Order of two Bloch levels at H in a body-centred cubic lattice with space group I4̄3m

A particle in the infinite continuum has H = −∇² + V, with

V = 3 C₁ − 4 C₂
C₁ = cos 2x cos y cos z + cyclic
C₂ = sin 2x sin y sin z + cyclic

Lengths are in units of a/2π and energies of (2πħ/a)²/2m, for a cube of side a. Reciprocal vectors G = (h, j, l) have integer entries with h + j + l even, and |G|² = h² + j² + l².

At Bloch vector k = (1, 0, 0), sector A is even under (x, y, z) → (y, x, z), and odd under (−y, −x, z). Sector B is even under (x, z, y) and (y, −z, −x). Bound their lowest levels, E_A and E_B, and Δ = E_B − E_A. “+ cyclic” adds the two images, under x → y → z → x, of all the terms before it in its sum.

Bounds are rounded outwards (lower ones down, upper ones up), and each term in a sum's upper bound is rounded up. Percentages, and bounds on Δ for this V, come from the printed numbers.

Term by term V ≥ −(3×3 + 4×3) = −21, and subdividing the cell proves V ≥ v = −8.92.

Sector A has symmetrized waves of kinetic energy 1, 3, 3, …, of which 15 are needed.

function | kinetic energy t | mean square
f₁ = sin x + sin y | 1 | 1
f₂ = sin(x + y) sin z | 3 | 1/4
f₃ = sin(x + y) cos z | 3 | 1/4
f₄ = sin 2x sin z + sin 2y sin z | 5 | 1/2
f₅ = sin x sin 2z + sin y sin 2z | 5 | 1/2
f₆ = sin(2x + 2y) sin z | 9 | 1/4
f₇ = sin(2x + 2y) cos z | 9 | 1/4
f₈ = sin(2x + y) sin 2z + sin(x + 2y) sin 2z | 9 | 1/2
f₉ = sin(2x + y) cos 2z + sin(x + 2y) cos 2z | 9 | 1/2
f₁₀ = sin(2x − y) sin 2z − sin(x − 2y) sin 2z | 9 | 1/2
f₁₁ = sin(2x − y) cos 2z − sin(x − 2y) cos 2z | 9 | 1/2
f₁₂ = sin(3x + y) sin z + sin(x + 3y) sin z | 11 | 1/2
f₁₃ = sin(3x + y) cos z + sin(x + 3y) cos z | 11 | 1/2
f₁₄ = sin(3x − y) sin z − sin(x − 3y) sin z | 11 | 1/2
f₁₅ = sin(3x − y) cos z − sin(x − 3y) cos z | 11 | 1/2

C₁f₁ = −(1/2) f₃ + (1/2) f₇ + (1/4) f₉ + (1/4) f₁₁ + (1/4) f₁₃ + (1/4) f₁₅
C₂f₁ = (1/2) f₂ + (1/2) f₄ + (1/2) f₅ − (1/2) f₆ − (1/4) f₈ + (1/4) f₁₀ − (1/4) f₁₂ + (1/4) f₁₄
Vf₁ = −2 f₂ − 1.5 f₃ − 2 f₄ − 2 f₅ + 2 f₆ + 1.5 f₇ + f₈ + 0.75 f₉ − f₁₀ + 0.75 f₁₁ + f₁₂ + 0.75 f₁₃ − f₁₄ + 0.75 f₁₅

So f₁ has energy θ = 1, and squared couplings (after normalization) w₂ = 2²/4 = 1, w₃ = 1.5²/4 = 0.5625, w₄ = 2²/2 = 2, w₅ = 2²/2 = 2, w₆ = 2²/4 = 1, w₇ = 1.5²/4 = 0.5625, w₈ = 1²/2 = 0.5, w₉ = 0.75²/2 = 0.28125, w₁₀ = 1²/2 = 0.5, w₁₁ = 0.75²/2 = 0.28125, w₁₂ = 1²/2 = 0.5, w₁₃ = 0.75²/2 = 0.28125, w₁₄ = 1²/2 = 0.5 and w₁₅ = 0.75²/2 = 0.28125. W = V − v is nonnegative with mean 8.92 in f₁, so Cauchy–Schwarz gives W ≥ |Wf₁⟩⟨Wf₁|/⟨f₁, Wf₁⟩ (Aronszajn). This rank-one term lifts the lowest level of −∇² + v from −7.92 to at least E, for any E between that and the next level, −5.92, at which Σ w/(t + v − E) ≤ 8.92²/(E + 7.92) − 8.92. At E = −5.98 the left side is 1.5625/0.06 + 4/2.06 + 3.125/6.06 + 1.5625/8.06 ≤ 26.042 + 1.942 + 0.516 + 0.194 = 28.694 and the right is at least 32.093, so E_A ≥ −5.98. V averages 0 in f₂, so f₁ + u f₂ has energy (1 − u + 0.75 u²)/(1 + 0.25 u²), and u = 0.83 gives E_A ≤ 0.59.

Sector B starts at t = 1, 3, 3, …, of which eight are needed.

function | t | mean square
g₁ = cos x + cos y + cos z | 1 | 3/2
g₂ = cos x cos y cos z | 3 | 1/8
g₃ = sin x sin y sin z | 3 | 1/8
g₄ = cos 2x cos y + cos 2x cos z + cyclic | 5 | 3/2
g₅ = cos 2x cos 2y cos z + cyclic | 9 | 3/8
g₆ = sin 2x sin 2y sin z + cyclic | 9 | 3/8
g₇ = cos 3x cos y cos z + cyclic | 11 | 3/8
g₈ = sin 3x sin y sin z + cyclic | 11 | 3/8

C₁g₁ = (3/2) g₂ + (1/2) g₄ + g₅ + (1/2) g₇
C₂g₁ = (3/2) g₃ + g₆ + (1/2) g₈
Vg₁ = 4.5 g₂ − 6 g₃ + 1.5 g₄ + 3 g₅ − 4 g₆ + 1.5 g₇ − 2 g₈

Here θ = 1, and w₂ = 4.5²/12 = 1.6875, w₃ = 6²/12 = 3, w₄ = 1.5² = 2.25, w₅ = 3²/4 = 2.25, w₆ = 4²/4 = 4, w₇ = 1.5²/4 = 0.5625 and w₈ = 2²/4 = 1. Now W has mean 8.92, and E = −6.07 lies between −7.92 and −5.92. The sum is 4.6875/0.15 + 2.25/2.15 + 6.25/6.15 + 1.5625/8.15 ≤ 31.250 + 1.047 + 1.017 + 0.192 = 33.506, against 8.92²/1.85 − 8.92 ≥ 34.088, so E_B ≥ −6.07. V averages 0 in g₃, so g₁ + u g₃ has energy (1 − u + 0.25 u²)/(1 + (1/12) u²), and u = 2 gives E_B ≤ 0.00.

So far −6.66 ≤ Δ ≤ 5.98, which leaves the order open. Now let P project on a sector's n functions of least kinetic energy, listed above or not. Ritz's upper bound ignores the rest. Schur's lower bound keeps the couplings to them, but lowers V to −8.92 among them. Aronszajn's lowers W = V + 8.92 ≥ 0 to WP(PWP)⁻¹PW, and also bounds the second level, which Temple's inequality needs.

sector | n | Ritz (upper) | Schur | Aronszajn | Temple | (upper − best lower)/splitting | time
A | 1 | 1.00 | −6.25 | −5.98 | no bound | 4487% | 26 ms
A | 3 | 0.40 | −5.13 | −4.40 | no bound | 3085% | 24 ms
A | 9 | −0.69 | −2.83 | −2.38 | −54.69 | 1086% | 8 ms
A | 22 | −1.29 | −1.73 | −1.64 | −2.87 | 225% | 5 ms
A | 58 | −1.490 | −1.515 | −1.513 | −1.676 | 15% | 12 ms
A | 145 | −1.50744 | −1.50785 | −1.50783 | −1.51333 | 0.25% | 45 ms
A | 326 | −1.5077748 | −1.5077759 | −1.5077759 | −1.5078022 | 0.00071% | 0.2 s
B | 1 | 1.00 | −6.73 | −6.07 | no bound | 4545% | 4 ms
B | 3 | −0.38 | −5.31 | −4.37 | no bound | 2565% | 5 ms
B | 7 | −1.35 | −2.08 | −1.95 | −3.18 | 386% | 4 ms
B | 17 | −1.646 | −1.670 | −1.668 | −1.799 | 14% | 5 ms
B | 38 | −1.66296 | −1.66343 | −1.66340 | −1.66882 | 0.28% | 8 ms
B | 85 | −1.66334228 | −1.66334261 | −1.66334261 | −1.66335050 | 0.00021% | 17 ms

Hence −0.15556781 ≤ Δ ≤ −0.15556638, and B is lower. Among all the levels at this k (uncertified), E_A is shared by bands 2 to 4 and E_B is band 1.

First-order perturbation theory gives Δ = 0, missing the splitting. Second order gives 1 − 1.5625/2 − 4/4 − 3.125/8 − 1.5625/10 ≈ −1.3281 for A, which is provably too high, by about 115% of |Δ|. For B it gives 1 − 4.6875/2 − 2.25/4 − 6.25/8 − 1.5625/10 ≈ −2.8438, which is provably too low, by about 759% of |Δ|.

With λV in place of V, the two unrounded second-order sums predict Δ ≈ −1.51563 λ².

λ | predicted | certified Δ
−1 | −1.52 | [−1.13, −1.12]
0.25 | −0.0947 | [−0.0664, −0.0663]
0.5 | −0.379 | [−0.149, −0.148]
1 | −1.52 | [−0.156, −0.155]
2 | −6.06 | [−0.0565, −0.0563]
4 | −24.3 | [−0.0096, −0.0046]